Temple and Schur bounds for Fe₄ as a sulfide-bridged cubane

All 4 sites are Fe³⁺ (s = 5/2). H = Σ J Sᵢ·Sⱼ over 6 bonds (model values, cm⁻¹):
J = 330 on 3–4
J = 300 on 2–4
J = 270 on 2–3
J = 220 on 1–3
J = 200 on 1–2, 1–4
Bound E(S), the lowest energy of total spin S, and find the ground state's spin.

Bounds are rounded outwards (lower ones down, upper ones up), and the squared elements w and the terms of Schur's sum are rounded up. Errors and differences come from the printed numbers.

With S(…) summing spins, H is H₀ = 270 S₂·S₃ + 300 S(2,3)·S₄ + 200 S₁·S(2,3,4) plus V = 20 S₁·S₃ + 30 S₃·S₄. If S(2,3) and S(2,3,4) have spins a and b, H₀ has Kambe's levels ε = −15 a(a+1) + 50 b(b+1) + 100 S(S+1) − 4550. Piece by piece,
  20 S₃·S(1,4) ≥ −20×(5/2)×(5 + 1) = −300
  10 S₃·S₄ ≥ −10×(5/2)×(5/2 + 1) = −87.5
Pairs in several pieces get their full J: 20 + 10 = 30 on 3–4. So V ≥ −300 − 87.5 = −387.5.

By Weyl, a sector's nth level is at least its nth ε − 387.5; ρ is this bound for n = 2. Its first Kambe state has ⟨H⟩ = η ≥ E, where each bond of V adds J × projection factors × the dot product of the groups it joins. V's squared elements w to other states follow from 6j symbols, and only nonzero ones are listed. Temple gives E ≥ η − Σw/(ρ − η) if η < ρ. The Schur complement gives E ≥ L if L < ρ and Σ w/(ε − 387.5 − L) ≤ η − L.

S = 0, 6 multiplets: (a, b) = (5, 5/2) at ε = −4562.5, (4, 5/2) at −4412.5, (3, 5/2) at −4292.5, (2, 5/2) at −4202.5, …
  η = −4562.5 + 20×(6/7)×(−35/4) + 30×(1/2)×(−15) = −4937.5, and ρ = −4800.
  To (4, 5/2) at −4412.5: w = (20 − 30)²×275/144 < 191
  Temple: E ≥ −4937.5 − 191/137.5 ≥ −4938.890.
  Schur: L = −4938.876 works, as 191/138.876 ≤ 1.3754 ≤ 1.376.

S = 1, 15 multiplets: (a, b) = (4, 3/2) at ε = −4462.5, (5, 5/2) at −4362.5, (3, 3/2) at −4342.5, (2, 3/2) at −4252.5, …
  η = −4462.5 + 20×(−21/4) + 30×(1/2)×(−25/2) = −4755, and ρ = −4750.
  To (5, 5/2) at −4362.5: w = 20²×77/54 < 570.38
  To (3, 3/2) at −4342.5: w = (7×20 − 5×30)²×3/28 < 10.715
  To (4, 5/2) at −4212.5: w = 20²×7/6 < 466.67
  To (3, 5/2) at −4092.5: w = 20²×2/27 < 29.63
  Temple: E ≥ −4755 − 1077.395/5 ≥ −4970.479, worse than Weyl's −4850.
  Schur: L = −4778.181 works, as 570.38/28.181 + 10.715/48.181 + 466.67/178.181 + 29.63/298.181 ≤ 20.23988 + 0.2224 + 2.61908 + 0.09937 = 23.18073 ≤ 23.181.

Diagonalization certifies −4938.19594 ≤ E(0) ≤ −4938.19593. Errors from that upper end, relative to η − E ≈ −4937.5 + 4938.19593 = 0.69593, with Schur and Ritz keeping the lowest Kambe states exactly:
  Weyl: ≥ −4950 (1696%)
  Temple: ≥ −4938.890 (99.7%)
  1 state: ≥ −4938.876 (97.7%), ≤ −4937.5 (100%)
  2 states: ≥ −4938.1990 (0.44%), ≤ −4938.1926 (0.48%)
  3 states: ≥ −4938.19595 (<0.01%), ≤ −4938.19592 (<0.01%)
Second-order perturbation theory, −4937.5 − 191/150 ≈ −4938.773, is too low by 83% of η − E.

For other spins Weyl gives E(2) ≥ −4480 from (3, 1/2), E(3) ≥ −3880 from (3, 1/2), E(4) ≥ −3050 from (4, 3/2), and no less for the rest. So S = 0 is lowest, by between −4778.181 + 4938.19593 = 160.01493 and −4755 + 4938.19594 = 183.19594 cm⁻¹.